A particle in a floor plan of twelve rectangles

· A · · ·
B C · · D
E F G H I
J K L · ·

The columns are 1, 2, 2, 2 and 1 wide, and the rows, from the top, 1, 3, 1 and 1 high. Bound the lowest eigenvalue λ of the continuum −∇² in the lettered region, with ψ = 0 on its walls. How much does λ rise when one rectangle is removed?

Bounds, including those on each rise, are rounded outwards (lower ones down, upper ones up). Gaps and rises come from the printed bounds.

Enlarging the region lowers λ, so the enclosing 8×6 box gives λ ≥ π²(1/64 + 1/36) ≥ 0.4283. Rounding it into a disc of the same area 27 also lowers it (Faber–Krahn), so λ ≥ 2.4048²π/27 ≥ 0.6728. Along a wall-to-wall chord of length ℓ, the kinetic energy is at least π²/ℓ² per unit probability. Summed over the axis-parallel chords through a point, 1/ℓ² is 1/64 + 1/36 = 25/576 in F; 1/64 + 1/25 = 89/1600 in E; 1/36 + 1/25 = 61/900 in K; 1/64 + 1/16 = 5/64 in I; 1/25 + 1/25 = 2/25 in J; 1/36 + 1/9 = 5/36 in C; and no less in A, B, D, G, H and L. So λ ≥ 25π²/576 ≥ 0.4283.

The inscribed 3×5 rectangle BCEFJK gives λ ≤ 34π²/225 ≤ 1.492. A better trial state mixes the normalized ground states of three rectangles, each extended by zero: u₁ on BCEFJK (3×5, level 1.492), u₂ on ACFK (2×6, level 2.742) and u₃ on EFGJKL (5×2, level 2.863). Where they overlap, (∫uᵢuⱼ, ∫∇uᵢ·∇uⱼ) is (0.770, 1.06) for u₁u₂; (0.334, 0.264) for u₁u₃; (0.264, 0.177) for u₂u₃. These are rounded to the safe side, and ψ = 10u₁ + u₂ + 2u₃ has ∫ψ² ≥ 134.816 and ∫|∇ψ|² ≤ 195.862, so λ ≤ 1.453.

Hersch's method gives each shared edge its own number p, and adds p∫ψ² over that edge to the energy on one side and −p∫ψ² on the other, which changes nothing in total. Each rectangle then separates into intervals with these Robin coefficients at their ends (∞ at walls), and λ is at least the lowest rectangle's level. The table gives each interval's two coefficients and its ground state, with rounded constants and coordinates measured within the rectangle, and adds up the exact levels, each rounded down.

rectangle | x ends: ground state | y ends: ground state | level ≥
A | (∞, ∞): sin(πx/2) | (−1.35, ∞): sinh(1.06(1−y)) | 2.467 − 1.127 = 1.340
B | (∞, −0.68): sin(0.949x) | (0.26, ∞): sin(0.650(3−y)) | 0.900 + 0.422 = 1.322
C | (0.68, ∞): sin(1.07(2−x)) | (−0.02, 1.35): sin(0.409(3−y) + 0.29) | 1.142 + 0.167 = 1.309
D | (∞, ∞): sin(πx) | (−2.92, ∞): sinh(2.92(3−y)) | 9.869 − 8.527 = 1.342
E | (∞, −0.64): sin(1.00x) | (0.85, −0.26): sin(0.554y + 0.58) | 1.005 + 0.307 = 1.312
F | (0.64, 1.38): sin(0.838(2−x) + 0.55) | (0.73, 0.02): cos(0.779y − 0.75) | 0.702 + 0.606 = 1.308
G | (−1.38, 2.92): sinh(1.38(2−x) + 0.51) | (0.4, ∞): sin(1.79(1−y)) | −1.894 + 3.206 = 1.312
H | (−2.92, 2.21): cosh(2.92(2−x) + 0.99) | (∞, ∞): sin(πy) | −8.527 + 9.869 = 1.342
I | (−2.21, ∞): sinh(2.15(1−x)) | (∞, 2.92): sin(2.44y) | −4.627 + 5.975 = 1.348
J | (∞, −0.68): sin(0.949x) | (∞, −0.85): sin(0.661y) | 0.900 + 0.436 = 1.336
K | (0.68, 0.67): cos(0.740x − 0.74) | (∞, −0.73): sin(0.876y) | 0.547 + 0.767 = 1.314
L | (−0.67, ∞): sinh(0.523(2−x)) | (∞, −0.4): sin(1.26y) | −0.274 + 1.598 = 1.324

Hence λ ≥ 1.308, set by F. Subdividing tightens this. Each row below uses the optimal p on its grid for the lower bound, and Rayleigh–Ritz with piecewise biquadratic functions for the upper one. Graded parts grow as 1:3:5:… from both ends.

parts per side | numbers p | functions | lower | upper | gap/upper | time
1 | 14 | 29 | 1.312 | 1.383 | 5.1% | 20 ms
2 equal | 76 | 153 | 1.332 | 1.370 | 2.8% | 40 ms
4 equal | 344 | 689 | 1.347 | 1.366 | 1.4% | 70 ms
8 equal | 1456 | 2913 | 1.3563 | 1.3646 | 0.61% | 0.2 s
8 graded | 1456 | 2913 | 1.3599 | 1.3639 | 0.29% | 0.2 s
16 graded | 5984 | 11969 | 1.3625 | 1.3637 | 0.088% | 1.0 s

The certificate's 1.308 closes 92% of the gap between Faber–Krahn's 0.6728 and the upper bound 1.3637.

Removing a rectangle can only raise λ. The same method encloses the new level, here for six of the rectangles, favouring the well-occupied ones, beside the (uncertified) probability that each held before. Rises are measured from [1.3625, 1.3637].

removed | probability | lower | upper | rise
A | 0.5% | 1.400 | 1.403 | 2.6% to 3.0%
B | 12% | 2.059 | 2.067 | 50% to 52%
C, which cuts off A | 53% | 2.828 | 2.830 | 107% to 108%
F | 23% | 1.930 | 1.935 | 41% to 43%
G, which cuts off DHI | 0.9% | 1.433 | 1.435 | 5.0% to 5.4%
K | 5.5% | 1.593 | 1.596 | 16% to 18%